A two-dimensional donor at the focus of a hard ellipse

Let r₁ and r₂ be the distances from z = −1 and z = 1 on the axis. An electron is kept to r₁ + r₂ < 3, with ψ = 0 on the boundary and H = −½∇² − 1/r₂, in effective atomic units. Enclose E, the lowest level that is odd in y, in the continuum (y, z) plane.

Bounds are rounded outwards (lower ones down, upper ones up), as are the least and greatest ratios before they are added. Gaps come from the printed numbers.

Removing the wall gives E ≥ −2/9. The disc of radius 0.5 about the nucleus fits inside, so a local-energy bound in it gives E ≤ 25.22. The disc of radius 2.5 contains the cavity, so a local-energy bound in it gives E ≥ 0.3036.

With ξ, η = (r₁ ± r₂)/2 and ψ = y f(ξ)g(η), 2r₁r₂(H − ε)ψ/ψ = α(ξ) + β(η), where
  αf = (1 − ξ²)f″ − 3ξf′ − (2εξ² + 2ξ)f,
  βg = (η² − 1)g″ + 3ηg′ + (2εη² − 2η)g.
For positive f and g that vanish at the wall, min α + min β ≥ 0 proves E ≥ ε, and max α + max β ≤ 0 proves E ≤ ε, since (H − ε)ψ/ψ then has one sign (Barta). Put ξ = 1 + ½t in f and η = 1 − 2t in g, with derivatives in t from now on. When a quotient's numerator and denominator are expanded in t^j(1 − t)^(n − j), it is a weighted mean of the ratios of their coefficients.

At ε = 3.8:
  αf = −(4t + t²)f″ − (6 + 3t)f′ − (9.6 + 8.6t + 1.9t²)f, and a finite α needs f″(1) = −(9/5)f′(1),
  f = (1 − t)(19 − 9t) = 19 − 28t + 9t²,
  α = (−14.4 − 5t + 41.3t² + 17.1t³)/(19 − 9t),
  with ratios −14.4/19 ≈ −0.758, −48.2/48 ≈ −1.004, −11.9/39 ≈ −0.305, 39/10 ≈ 3.900.
  βg = −(t − t²)g″ − (1.5 − 3t)g′ + (5.6 − 26.4t + 30.4t²)g,
  g = 2 + 6t − 3t² − 10t³ + 2t⁴ + 7t⁵ − 3t⁶,
  β = (2.2 + 13.8t − 33.4t² + 19.6t³ + 39.5t⁴ + 44.4t⁵ − 284.8t⁶ + 292t⁷ − 91.2t⁸)/(2 + 6t − 3t² − 10t³ + 2t⁴ + 7t⁵ − 3t⁶),
  with ratios 2.2/2 ≈ 1.100, 31.4/22 ≈ 1.427, 124.8/95 ≈ 1.314, 232.2/210 ≈ 1.106, 273.5/257 ≈ 1.064, 336.6/177 ≈ 1.902, 131.8/67 ≈ 1.967, 25.4/13 ≈ 1.954, 2.1/1 ≈ 2.100.
Since −1.01 + 1.06 > 0, E ≥ 3.8.

At ε = 4.6:
  αf = −(4t + t²)f″ − (6 + 3t)f′ − (11.2 + 10.2t + 2.3t²)f,
  f = (1 − t)(19 − 8t − 2t² + t³) = 19 − 27t + 6t² + 3t³ − t⁴,
  α = (−50.8 + 18.8t + 9.3t² + 3.6t³ − 5.6t⁴ − 2.3t⁵)/(19 − 8t − 2t² + t³),
  with ratios −50.8/19 ≈ −2.674, −235.2/87 ≈ −2.703, −423.5/156 ≈ −2.715, −363.7/137 ≈ −2.655, −149.3/59 ≈ −2.531, −27/10 ≈ −2.700.
  βg = −(t − t²)g″ − (1.5 − 3t)g′ + (7.2 − 32.8t + 36.8t²)g,
  g = 2 + 8t − t² − 18t³ + 2t⁴ + 14t⁵ − 6t⁶,
  β = (2.4 + 21t − 15t² − 108.4t³ + 231t⁴ + 96.8t⁵ − 716.8t⁶ + 712t⁷ − 220.8t⁸)/(2 + 8t − t² − 18t³ + 2t⁴ + 14t⁵ − 6t⁶),
  with ratios 2.4/2 ≈ 1.200, 40.2/24 ≈ 1.675, 199.2/111 ≈ 1.795, 377/256 ≈ 1.473, 367/317 ≈ 1.158, 506.2/214 ≈ 2.365, 158.8/77 ≈ 2.062, 27/14 ≈ 1.929, 2.2/1 ≈ 2.200.
Since −2.53 + 2.37 < 0, E ≤ 4.6.

Polynomials fitted to flatten α and β do better, and are checked exactly. Numerical solutions guide the fits and each ε. The ranges are taken at ε ≈ E, and gaps are relative to the rise 4.39 above the free level.
degree | range of α | range of β | lower | upper | relative gap | seconds
2 | 3.9 | 3.4 | 3.4 | 6.8 | 0.77 | 0.09
3 | 0.97 | 1.6 | 3.6 | 5.3 | 0.39 | 0.2
4 | 0.066 | 0.48 | 4.05 | 4.33 | 0.064 | 0.1
6 | 2.9e-4 | 0.028 | 4.162 | 4.176 | 0.0032 | 0.1
8 | 7.2e-7 | 9.2e-4 | 4.16857 | 4.16899 | 9.6e-5 | 0.2
11 | 2.1e-11 | 2.2e-6 | 4.16878398 | 4.16878495 | 2.2e-7 | 0.2
15 | 6.5e-15 | 2.2e-10 | 4.168784467272 | 4.168784467373 | 2.3e-11 | 0.2
α and β approach the separation constants −1.540 and 1.540 (uncertified).

Varying the wall's ξ:
wall's ξ | lower | upper
1.35 | 6.60398 | 6.60399
1.5 | 4.16878 | 4.16879
1.7 | 2.54477 | 2.54478
1.9 | 1.66411 | 1.66412